The best order of 5 unequal inverse-square repellers in a linear harmonic trap

5 classical particles move on the x axis: 3 of kind A (charge q = 1, trap energy 0.5x² − 0.2x) and 2 of kind B (charge q = 3, trap energy 1.5x² − 1.5x). A pair at distance r adds qq′/r². Find the order in the ground state, and enclose its energy E₀.

Bounds, including the cost of other orders, are rounded outwards (lower ones down, upper ones up), and the closest rival's energy down and its slack up. Percentages come from the printed bounds.

In a fixed order each pair energy is convex in x′ − x, so it lies above its tangent at trial positions, a constant force 2qq′/r³. The particles then decouple. With G the net force on one from the others and the linear term, minimizing kx²/2 − Gx, where k = q, gives E ≥ E_trial − Σ (kx − G)²/(2k) for that whole order. Take AAABB at −2.47, −1.48, −0.6, 0.56, 2.15. For each later particle, a row gives the distance, the pair energy and the force on that particle.
A₁ | 0.99, 1.0203, 2.061 | 1.87, 0.28597, 0.306 | 3.03, 0.32677, 0.216 | 4.62, 0.14055, 0.061
A₂ | 0.88, 1.29132, 2.935 | 2.04, 0.72088, 0.707 | 3.63, 0.22767, 0.125
A₃ | 1.16, 2.22949, 3.844 | 2.75, 0.39669, 0.289
B₄ | 1.59, 3.55999, 4.478
particle | G | kx | slack
A₁ | −2.444 | −2.47 | 0.00034
A₂ | −1.506 | −1.48 | 0.00034
A₃ | −0.692 | −0.6 | 0.0042
B₄ | 1.789 | 1.68 | 0.0020
B₅ | 6.453 | 6.45 | 1.5×10⁻⁶
The rows' pair energies sum to 1.77359 + 2.23987 + 2.62618 + 3.55999, and the trap adds 8.57480. The minimum for AAABB is therefore in [18.7675, 18.7745].

trial for AAABB | lower | upper | gap/E₀
equal spacing 1.2 from −2.8, matched to the equilibrium | 0.6 | 21 | 109%
equilibrium rounded to 0.1 | 18.723 | 18.791 | 0.36%
equilibrium rounded to 0.01 | 18.7675 | 18.7745 | 0.037%
equilibrium rounded to 0.001 | 18.773909 | 18.773986 | 0.00041%

The closest rival, AABBA, taken at −2.31, −1.29, −0.04, 1.49, 2.86, has the unbalanced forces −0.011, −0.005, −0.067, 0.111, −0.038, so it can't go below its energy less its slack, 18.8500 − 0.0036 = 18.8464. Certifying all 10 orders at their equilibria, in interval arithmetic, took 0.02 s.
rank | order | spacings | E, at least
1 | AAABB | 0.99, 0.88, 1.17, 1.59 | 18.773979
2 | AABBA | 1.02, 1.25, 1.54, 1.36 | 18.8496
3 | AABAB | 1.01, 1.23, 1.13, 1.20 | 19.258
4 | ABABA | 1.42, 1.13, 1.15, 1.35 | 19.82
5 | ABBAA | 1.44, 1.52, 1.18, 0.98 | 19.96
6 | ABAAB | 1.41, 1.10, 0.81, 1.16 | 20.43
7 | BABAA | 1.15, 1.14, 1.17, 0.98 | 21.54
8 | BAABA | 1.12, 0.80, 1.12, 1.34 | 21.61
9 | BBAAA | 1.55, 1.10, 0.84, 0.96 | 22.15
10 | BAAAB | 1.10, 0.78, 0.79, 1.15 | 22.31
The first equilibrium's energy is at most 18.773980. So 18.773979 ≤ E₀ ≤ 18.773980, and the ground state is AAABB. Any other order costs at least 0.075 more, about 0.40% of E₀.